53 particles with the logarithmic repulsion −ln r in a periodic 2D cell

53 identical classical particles lie in a periodic cell of area 53, which is a 60° rhombus. They and their images interact by v(r) = −ln r, in a uniform neutralizing background. Enclose e₀, the least value of the energy per particle e.

Bounds, including those on the frustration, are rounded outwards (lower ones down, upper ones up). Gaps come from the printed bounds.

The edges are 7.823, 7.823, and the wave exp(2πik·x) with indices (n₁ n₂) has k² = q/45.899, where q = n₁² + n₂² − n₁n₂. Take Ewald's split v = s + w with s = ½E₁(πr²), and let a hat denote the Fourier transform. Then e = b + ½ Σ s(r) + ½ Σ m ŵ(k). The first sum is over a particle's partners and images, averaged over particles, and the second over k ≠ 0, with m = |Σ exp(2πik·x)|²/2809. The constant is b = [−ŝ(0) − w(0)]/2 = −0.680486. Both sums are nonnegative, so e₀ ≥ −0.6805.

A Bravais lattice fits if its reciprocal basis has integer indices with determinant ±53. The best found are:
basis | q | first three r (partners) | ½ Σ s | ½ Σ m ŵ | e, at most
(1 7) (8 3) | 43, 49 | 0.968 (2), 1.033 (2), 1.408 (2) | 0.01145 | 0.01446 | −0.65457
(5 7) (4 −5) | 39, 61 | 0.922 (2), 1.153 (2), 1.208 (2) | 0.01245 | 0.01594 | −0.65209
(7 3) (1 8) | 37, 57 | 0.898 (2), 1.114 (2), 1.408 (2) | 0.0143 | 0.0185 | −0.6476
(1 6) (9 1) | 31, 73 | 0.822 (2), 1.261 (2), 1.312 (2) | 0.0216 | 0.0293 | −0.6295
The best of 304 numerical descents is lower by 0.00463. A particle's nearest partners average 0.11 at 0.93, 0.23 at 0.97–0.98, 0.45 at 1.01–1.03, 4.75 at 1.04–1.14, 0.23 at 1.15 and 0.23 at 1.24–1.25, and its verified energy gives e₀ ≤ −0.65920.

Following Delsarte and Yudin, move a function g(x) = Σ g_k cos(2πk·x)/53 from the first sum to the second. Both stay nonnegative if g lies below s summed over images and g_k ≥ −ŵ(k), and the bound rises by [g₀ − g(0)]/2. Linear programs find g, and Taylor bounds on boxes prove the inequality. Gaps are relative to the 0.0213 between b and the upper bound. Unused waves have g_k = 0, so their ½ Σ m ŵ is dropped, which is listed for the best trial on the same scale. The relaxed (dual) optimum can give an unused wave an impossible m ≤ −0.002, and the first with k² < 5.5 is named.
q up to | waves | lower bound | gap | dropped | violated | seconds
13 | 54 | −0.6790 | 93% | 55% | m(4 4) = −0.37 | 0.2
28 | 108 | −0.6740 | 69% | 54% | m(6 5) = −0.30 | 0.3
49 | 186 | −0.6718 | 59% | 48% | m(8 8) = −0.15 | 0.3
100 | 366 | −0.66064 | 6.8% | under 0.1% | m(11 9) = −0.10 | 0.4
151 | 558 | −0.66046 | 5.9% | under 0.1% | m(13 12) = −0.026 | 0.99
229 | 846 | −0.66045 | 5.9% | under 0.1% | m(17 13) = −0.0037 | 0.8
So −0.66045 ≤ e₀ ≤ −0.65920.

Some waves of the best certificate, with m averaged over those related by symmetry (uncertified; 0 means zero within the solvers' tolerance):
indices | number | q | k | ŵ | ŵ + g_k | m, relaxed | m, trial
(1 1) | 6 | 1 | 0.148 | 6.82 | 6.83 | 0 | 7×10⁻⁸
(2 1) | 6 | 3 | 0.256 | 1.98 | 1.99 | 0 | 5×10⁻⁷
(2 2) | 6 | 4 | 0.295 | 1.39 | 1.39 | 0 | 1×10⁻⁶
(4 3) | 12 | 13 | 0.532 | 0.231 | 0.219 | 0 | 0.00010
(6 3) | 6 | 27 | 0.767 | 0.0426 | 0.0297 | 0 | 3×10⁻⁶
(6 4) | 12 | 28 | 0.781 | 0.0384 | 0.0257 | 0 | 0.0001
(6 5) | 12 | 31 | 0.822 | 0.0282 | 0.0163 | 0 | 0.0002
(6 6) | 6 | 36 | 0.886 | 0.0173 | 0.00713 | 0 | 3×10⁻⁵
(7 4) | 12 | 37 | 0.898 | 0.0157 | 0.00619 | 0 | 0.00050
(7 5) | 12 | 39 | 0.922 | 0.0130 | 0.00421 | 0 | 0.0037
(7 6) | 12 | 43 | 0.968 | 0.00895 | 0.0017 | 0 | 0.0046
(8 4) | 6 | 48 | 1.023 | 0.00570 | 0.00033 | 0 | 0.0098
(7 7) | 6 | 49 | 1.033 | 0.00521 | 0.00016 | 0 | 0.0090
(8 5) | 12 | 49 | 1.033 | 0.00521 | 0.00022 | 0 | 0.0095
(8 6) | 12 | 52 | 1.064 | 0.00400 | 0 | 0.40 | 0.40
(8 7) | 12 | 57 | 1.114 | 0.00259 | 0 | 0.088 | 0.0093
(9 5) | 12 | 61 | 1.153 | 0.00184 | 0 | 0.018 | 0.0041
(9 6) | 12 | 63 | 1.172 | 0.00155 | 0.00015 | 0 | 0.016
(8 8) | 6 | 64 | 1.181 | 0.00143 | 0.00037 | 0 | 0.0025
(9 7) | 12 | 67 | 1.208 | 0.00111 | 0.00041 | 0 | 0.017
(9 8) | 12 | 73 | 1.261 | 0.000677 | 0.00079 | 0 | 0.0065
Over all waves, and from unrounded values, the trial's ½ Σ (ŵ + g_k) m is 63% of the gap, with 11% from (4 3), and its pairs' s − g is the rest.

The infinite triangular crystal has e = −0.660559. This cell provably frustrates it, by between 0.00010 and 0.0014 per particle.